Six quantum particles joined as a prism on a ring of three: bounds from springs

Six distinguishable particles of mass 1, except that number 6 has mass 4, move in the two-dimensional continuum at zero total momentum. They are bonded along 12, 13, 14, 23, 25, 36, 45, 46, 56, and H = Σpᵢ²/2mᵢ + Σ_bonds v(r), with ħ = 1. Bound the ground-state energy E for v = ln r and v = r⁴.

Bounds are rounded outwards (lower ones down, upper ones up), and the constants in their formulas in the safe direction. Percentages come from the printed numbers.

If the kinetic energy is at least Σap², with each p conjugate to its bond, then E is at least the sum of the lowest levels e(a) of ap² + v. The naive split divides each particle's 1/2m equally among its bonds. Any springs kr²/2 on the bonds give a split that wastes nothing: if their ground state has ⟨r²⟩ = D on a bond, then a = kD²/2 and p = Σₗ⟨rₗ·r⟩pₗ/⟨r²⟩ (optimized Hall–Post). In the tables D, a and e are rounded down in turn, and sums count each bond of a row. For k = 1 the normal modes' z = ω² solve (z − 3)(z − 5)(4z³ − 31z² + 70z − 45) = 0, and are 1.11, 2.37, 3, 4.27, 5, so Σω = ΣD ≈ 8.628.
bonds | naive a | D | a
12 | 1/6 + 1/6 = 1/3 | 1.02456 | 0.52486
13, 23 | 1/6 + 1/6 = 1/3 | 1.02196 | 0.52220
14, 25 | 1/6 + 1/6 = 1/3 | 1.06342 | 0.56543
36 | 1/6 + 1/24 = 5/24 | 0.82596 | 0.34110
45 | 1/6 + 1/6 = 1/3 | 1.02456 | 0.52486
46, 56 | 1/6 + 1/24 = 5/24 | 0.79112 | 0.31293

For v = ln r, scaling gives e(a) ≥ 0.526508 + (ln a)/2. The best springs obey k ∝ 1/D, solved by iteration (0.05 s) and rounded.
bond | naive e | e at k = 1 | tuned k | D | a | e
12 | −0.0228 | 0.2041 | 0.68 | 1.2358 | 0.5192 | 0.1987
13 (×2) | −0.0228 | 0.2016 | 0.7 | 1.2026 | 0.5061 | 0.1859
14 (×2) | −0.0228 | 0.2414 | 0.67 | 1.2565 | 0.5288 | 0.2079
36 | −0.2578 | −0.0113 | 0.94 | 0.8921 | 0.3740 | 0.0347
45 | −0.0228 | 0.2041 | 0.73 | 1.1530 | 0.4852 | 0.1649
46 (×2) | −0.2578 | −0.0544 | 1 | 0.8385 | 0.3515 | 0.0037
Summing over bonds gives E ≥ −0.9102 (naive), 1.1741 (k = 1) and 1.1933 (tuned k). Parabolas α + 1.42 kr²/2 that touch v lie above it, so envelope theory gives Σα + Σω ≤ −4.9396 + 7.5653 × √1.42, and E ≤ 4.0755. A Gaussian with variances sD has ⟨H⟩ ≤ 1.8914/s + 4.5 ln s + 0.87852, so E ≤ 1.4782 at s = 0.42. Write it as exp(−ρ²/4s). Any function of this hyperradius ρ sees at most −0.75656∇² + 9 ln ρ − 9.0181 in 10 dimensions, the operator that reproduces those terms, so E ≤ 1.4056. A sum of 50 Gaussians reaches 1.3132 (13 s).
Thus 1.1933 ≤ E ≤ 1.3132. Relative to ⟨T⟩ = 4.5, the three splits fall short by 49%, 3.1% and 2.7%, and the envelope misses by 61%. Tuning the springs closes 14% of the gap left at k = 1.

For v = r⁴, scaling gives e(a) ≥ 2.34482 a^(2/3). The best springs obey k ∝ D, solved by iteration (0.05 s) and rounded.
bond | naive e | e at k = 1 | tuned k | D | a | e
12 | 1.127 | 1.5257 | 0.96 | 1.04131 | 0.52047 | 1.5171
13 (×2) | 1.127 | 1.5205 | 0.97 | 1.04738 | 0.53204 | 1.5395
14 (×2) | 1.127 | 1.6033 | 1 | 1.08226 | 0.58564 | 1.6413
36 | 0.824 | 1.1447 | 0.82 | 0.88749 | 0.32293 | 1.1036
45 | 1.127 | 1.5257 | 0.98 | 1.06092 | 0.55152 | 1.5769
46 (×2) | 0.824 | 1.0807 | 0.79 | 0.85620 | 0.28956 | 1.0262
Summing over bonds gives E ≥ 9.234 (naive), 12.6051 (k = 1) and 12.6116 (tuned k). Parabolas α + 2.66 kr²/2 that touch v lie below it, so envelope theory gives Σα + Σω ≥ −3.399 + 8.316 × √2.66, and E ≥ 10.163. A Gaussian with variances sD has ⟨H⟩ ≤ 2.0791/s + 72.004 s², so E ≤ 12.808 at s = 0.243. Functions of its hyperradius see at most −0.83164∇² + 0.60004 ρ⁴ in 10 dimensions, so E ≤ 12.739. A sum of 50 Gaussians reaches 12.680 (2.1 s).
Thus 12.6116 ≤ E ≤ 12.680. Relative to the best upper bound, the three splits fall short by 27%, 0.59% and 0.54%, and the envelope misses by 20%. Tuning the springs closes 9% of the gap left at k = 1.